The order of the low levels of CLi⁷⁺ at R = 1.5 bohr

Two electrons move in the continuum around fixed nuclei: C and Li are a distance R apart, where R = 1.5. In atomic units Ĥ = h₁ + h₂ + 1/r₁₂, with h = −∇²/2 − 6/r_C − 3/r_Li. Energies omit the nuclear repulsion, 18/1.5 = 12. The point group is C∞v, of whose rotations about the z axis only multiples of 45° are used to sort the states. Levels are numbered 1¹Σ⁺, 2¹Σ⁺, … in each sector. How much of their order can be proved?

Bounds are rounded outwards (lower ones down, upper ones up). Gaps come from the printed numbers.

The states of h below −1.8 are counted by the eigenvalues above 1 of its Birman–Schwinger kernel. Expanding that in 1300 Sturmians, with a bound on the rest, shows that eigenvalue number 33 is at most 0.978, so there are only 32: 12×σ + 6×π + 3×δ + φ. Gaussian orbitals |i⟩ approximate those, and 2×π + 4×σ more allow for correlation. Bounds on their residuals prove h ≥ Σ eᵢ|i⟩⟨i| − 1.8(1 − P), where P projects on all 40. These are the main ones used below, with their radius about the centre of charge, their mean inverse distance from each kind of centre (which shows where they sit) and their e:

orbital | √⟨r²⟩ | ⟨1/r_C⟩ | ⟨1/r_Li⟩ | e
1σ | 0.573 | 6.00 | 0.67 | −20.014
2σ | 1.00 | 0.84 | 2.69 | −8.754
1π | 0.967 | 1.51 | 0.68 | −6.434
3σ | 0.922 | 1.45 | 1.47 | −6.429
4σ | 1.3 | 1.56 | 0.51 | −5.994
2π | 1.4 | 0.79 | 0.96 | −4.321
5σ | 1.8 | 0.63 | 0.84 | −3.877
1δ | 1.6 | 0.75 | 0.58 | −3.576
3π | 2.0 | 0.73 | 0.46 | −3.270

Without repulsion a configuration has its bare energy, the sum of its e. A state with an electron outside P is only known to lie above −20.014 − 1.8 = −21.814, a ceiling on every bound from these orbitals. Bazley's projection restores part of the repulsion: by Cauchy–Schwarz, 1/r₁₂ is at least the operator that is (Q r₁₂ Q)⁻¹ on a set Q of configurations and 0 elsewhere, so that replacement lowers every level. Here Q holds all 1600 products, and the true Ĥ in the same space gives upper bounds (10 s). Each gap is relative to the level's distance below the one-electron ion at −20.003.

level | leading configuration (uncertified) | its bare energy | lower | upper | gap
1¹Σ⁺ | (1σ)² 99% | −20.014 − 20.014 = −40.028 | −36.788 | −36.398 | 2.4%
1³Σ⁺ | 1σ 2σ 99% | −20.014 − 8.754 = −28.768 | −27.996 | −27.977 | 0.24%
2¹Σ⁺ | 1σ 2σ 98% | −20.014 − 8.754 = −28.768 | −27.978 | −27.955 | 0.29%
2³Σ⁺ | 1σ 3σ 94% | −20.014 − 6.429 = −26.443 | −25.308 | −25.268 | 0.76%
1³Π | 1σ 1π 97% | −20.014 − 6.434 = −26.448 | −25.191 | −25.145 | 0.89%
3¹Σ⁺ | 1σ 3σ 94% | −20.014 − 6.429 = −26.443 | −25.157 | −25.058 | 2.0%
1¹Π | 1σ 1π 94% | −20.014 − 6.434 = −26.448 | −25.095 | −25.012 | 1.7%
3³Σ⁺ | 1σ 4σ 94% | −20.014 − 5.994 = −26.008 | −24.807 | −24.766 | 0.86%
4¹Σ⁺ | 1σ 4σ 94% | −20.014 − 5.994 = −26.008 | −24.675 | −24.582 | 2.0%
2³Π | 1σ 2π 96% | −20.014 − 4.321 = −24.335 | −23.602 | −23.564 | 1.1%
2¹Π | 1σ 2π 94% | −20.014 − 4.321 = −24.335 | −23.578 | −23.525 | 1.5%
4³Σ⁺ | 1σ 5σ 96% | −20.014 − 3.877 = −23.891 | −23.325 | −23.305 | 0.61%
5¹Σ⁺ | 1σ 5σ 94% | −20.014 − 3.877 = −23.891 | −23.315 | −23.290 | 0.76%
1³Δ | 1σ 1δ 97% | −20.014 − 3.576 = −23.590 | −22.919 | −22.866 | 1.9%
1¹Δ | 1σ 1δ 96% | −20.014 − 3.576 = −23.590 | −22.919 | −22.864 | 1.9%
3³Π | 1σ 3π 94% | −20.014 − 3.270 = −23.284 | −22.641 | −22.607 | 1.3%
3¹Π | 1σ 3π 91% | −20.014 − 3.270 = −23.284 | −22.621 | −22.574 | 1.8%

The same calculation puts every other level at −22.548 or above, so exactly 5·1 + 4·2 + 4·3 + 4·6 = 49 states lie lower, counting each level's spin and spatial degeneracy. The proved order is 1¹Σ⁺ < {1³Σ⁺, 2¹Σ⁺} < 2³Σ⁺ < {1³Π, 3¹Σ⁺, 1¹Π} < 3³Σ⁺ < 4¹Σ⁺ < {2³Π, 2¹Π} < {4³Σ⁺, 5¹Σ⁺} < {1³Δ, 1¹Δ} < {3³Π, 3¹Π}, with chains of overlapping enclosures in braces. Within braces, 1³Π lies below 1¹Π.

Separate Temple–Lehmann bounds with correlated Gaussians narrow 1¹Σ⁺ to [−36.4150398, −36.4150257], 1³Σ⁺ to [−27.978612, −27.978476], 2¹Σ⁺ to [−27.9574, −27.9560], 1³Π to [−25.151112, −25.150248], 3¹Σ⁺ to [−25.0802, −25.0751] and 4¹Σ⁺ to [−24.6032, −24.5986]. That sharpens the order to 1¹Σ⁺ < 1³Σ⁺ < 2¹Σ⁺ < 2³Σ⁺ < 1³Π < {1¹Π, 3¹Σ⁺} < 3³Σ⁺ < 4¹Σ⁺ < {2³Π, 2¹Π} < {4³Σ⁺, 5¹Σ⁺} < {1³Δ, 1¹Δ} < {3³Π, 3¹Π}.

Where one configuration makes up at least half of both a triplet and a singlet of the same symmetry, the best of these enclosures test Hund's rule. The means are those of the pure configuration in each spin:

configuration | levels | ⟨r₁₂⟩ | ⟨1/r₁₂⟩ | singlet − triplet | lower level
1σ 2σ | 1³Σ⁺, 2¹Σ⁺ | 1.39, 1.39 | 0.804, 0.844 | [0.021076, 0.022612] | triplet
1σ 3σ | 2³Σ⁺, 3¹Σ⁺ | 1.07, 1.03 | 1.20, 1.44 | [0.1878, 0.2329] | triplet
1σ 1π | 1³Π, 1¹Π | 0.891, 0.845 | 1.36, 1.57 | [0.055248, 0.139112] | triplet
1σ 4σ | 3³Σ⁺, 4¹Σ⁺ | 0.952, 0.924 | 1.26, 1.51 | [0.1628, 0.2084] | triplet
1σ 2π | 2³Π, 2¹Π | 1.57, 1.56 | 0.768, 0.805 | [−0.014, 0.077] | undecided
1σ 5σ | 4³Σ⁺, 5¹Σ⁺ | 1.95, 1.95 | 0.607, 0.627 | [−0.010, 0.035] | undecided
1σ 1δ | 1³Δ, 1¹Δ | 1.55, 1.55 | 0.745, 0.750 | [−0.053, 0.055] | undecided
1σ 3π | 3³Π, 3¹Π | 1.81, 1.81 | 0.697, 0.741 | [−0.014, 0.067] | undecided